A spin-6 Bose gas with collision energies 2, 3, 1, 7, 0, 7, 4: bounds for all particle numbers

N bosons of spin f = 6 share one spatial mode, so each has 13 states. With n_F the number of pairs of total spin F = 0, 2, 4, 6, 8, 10, 12,
H = 2 n₀ + 3 n₂ + n₄ + 7 n₆ + 7 n₁₀ + 4 n₁₂.
Bound the ground-state energy E_N for every N, and the energy per pair e = lim 2E_N/N².

Bounds are rounded outwards (lower ones down, upper ones up), and the certificate's constant and x_F terms down. Gaps and percentages come from the printed numbers, and pair fractions are rounded to sum to 1.

The energy per pair is linear in the fractions x_F of pairs with each F, and any condensate bounds it from above. In one Zeeman state the x_F are squared Clebsch–Gordan coefficients, and the energies are about 4 for |6⟩, 5.435 for |5⟩, 3.402 for |4⟩, 4.658 for |3⟩, 3.771 for |2⟩, 3.835 for |1⟩ and 3.753 for |0⟩. The lowest has x = (0, 0, 0, 0, 45/133, 110/437, 66/161). Among all superpositions of two Zeeman states, the following have the two lowest interior minima. The state √p |4⟩ + √(1 − p) |−4⟩ has at most 3.4018 p² + 3.4018 (1 − p)² + 3.3301 p(1 − p), which is at most 2.534 at p = 1/2. The state √p |6⟩ + √(1 − p) |−6⟩ has at most 4 p² + 4 (1 − p)² + 5.0487 p(1 − p), which is at most 3.263 at p = 1/2. Varying all 13 amplitudes gives e ≤ 2.508, with x ≈ (0.077, 0, 0.136, 0.002, 0.383, 0.198, 0.204).

For k = 1, …, 12, the rank-k multipole's square, N + 2 Σ R_k(F) n_F with the 6j symbol R_k(F) = 13{6 6 F; 6 6 k}, isn't negative. So G_k = Σ R_k(F) x_F ≥ −1/(N − 1), which tends to 0. Minimizing over the x_F under such conditions bounds e from below. Start from e ≥ 0 at x₈ = 1, and each time impose the violated one that gains most. Only the closest runners-up are named, and bounds come from the unrounded minima.
1. G₁ = (−42 x₀ − 39 x₂ − 32 x₄ − 21 x₆ − 6 x₈ + 13 x₁₀ + 36 x₁₂)/42 is −1/7 there. Imposing G₁ ≥ 0 gives e ≥ 0.571, at x₈ = 6/7 and x₁₂ = 1/7. In its place, G₂ (which was −0.48) would give 0.569, G₆ (which was −0.33) would give 0.497 and G₅ (which was −0.18) would give 0.286.
2. G₆ = (14212 x₀ − 1938 x₂ − 3800 x₄ + 5253 x₆ − 4710 x₈ + 5797 x₁₀ + 484 x₁₂)/14212 is −0.279 there. Imposing G₆ ≥ 0 gives e ≥ 1.492, at x₀ ≈ 0.170, x₈ ≈ 0.542 and x₁₂ ≈ 0.288. In its place, G₂ (which was −0.32) would give 1.290 and G₅ (which was −0.14) would give 1.184.
3. G₅ = (−5236 x₀ − 578 x₂ + 2320 x₄ − 903 x₆ − 930 x₈ + 1749 x₁₀ + 484 x₁₂)/5236 is −0.24 there. Imposing G₅ ≥ 0 gives e ≥ 2.168, at x₀ ≈ 0.122, x₄ ≈ 0.268, x₈ ≈ 0.196 and x₁₂ ≈ 0.414. In its place, G₇ (which was −0.13) would give 2.154.
4. G₇ = (−106590 x₀ + 36822 x₂ − 6935 x₄ − 8145 x₆ + 8145 x₈ + 29425 x₁₀ + 1089 x₁₂)/106590 is −0.12 there. Imposing G₇ ≥ 0 gives e ≥ 2.486, at x₀ ≈ 0.077, x₄ ≈ 0.137, x₈ ≈ 0.385, x₁₀ ≈ 0.197 and x₁₂ ≈ 0.204. In its place, G₉ (which was −0.16) would give 2.486.
All 12 now hold. As Σ x_F = 1,
2 x₀ + 3 x₂ + x₄ + 7 x₆ + 7 x₁₀ + 4 x₁₂ ≥ 2.486 + 1.193 G₁ + 6.11 G₆ + 2.771 G₅ + 2.632 G₇ + 1.8516 x₂ + 3.5311 x₆,
so for every N, 2.486 N(N − 1) − 12.706 N ≤ 2E_N ≤ 2.508 N(N − 1). This certificate is rounded.

Unrounded, the best condensate has, for k ≤ 8, G₁ ≈ 0, G₂ ≈ 0, G₃ ≈ 0, G₄ ≈ 0.20, G₅ ≈ 0, G₆ ≈ 0.0023, G₇ ≈ 0, G₈ ≈ 0.29. With its energy rounded up to 2.508, the excess of 0.022 over 2.486 comes from the certificate's terms (multiplier times value in the unrounded state), led by 6.11·0.00225 for G₆ (62%) and 3.5311·0.00225 for x₆ (36%). The other 2% is rounding.

Any q of the bosons have at least the q-particle ground energy, so that energy per pair also bounds e. It can be taken for the plain H, or after subtracting the best multiples of the G_k.
q | levels | e ≥, plain | e ≥, with G_k | gap | time
2 | 7 | 0.000 | 2.486 | 1.5% | 1 ms
3 | 25 | 1.155 | 2.486 | 1.5% | 0.2 s
4 | 86 | 1.155 | 2.486 | 1.5% | 0.7 s
6 | 676 | 1.750 | 2.489 | 1.3% | 7 s
Gaps are shares of 4 − 2.508, the gain over the mean pair energy. So 2.489 ≤ e ≤ 2.508, with the lower bound from the row q = 6, whose own certificate isn't printed. With the energy capped at that upper bound, the linear program proves that the optimal condensate has 0.074 ≤ x₀ and a spin per boson, √(42 G₁), of at most 0.81.

At finite N, the bounds on E_N are:
N | ≥ (same certificate) | ≥ (linear program at this N) | ≤ (diagonalization) | ≤ (condensate)
4 | −10.5 | 1.0 | 7.0 | 15.1
5 | −7.0 | 3.5 | 17.0 | 25.1
6 | −0.9 | 8.1 | 26.3 | 37.7
8 | 18.7 | 25.5 | 54.5 | 70.3
9 | 32.3 | 38.4 | 74.2 | 90.3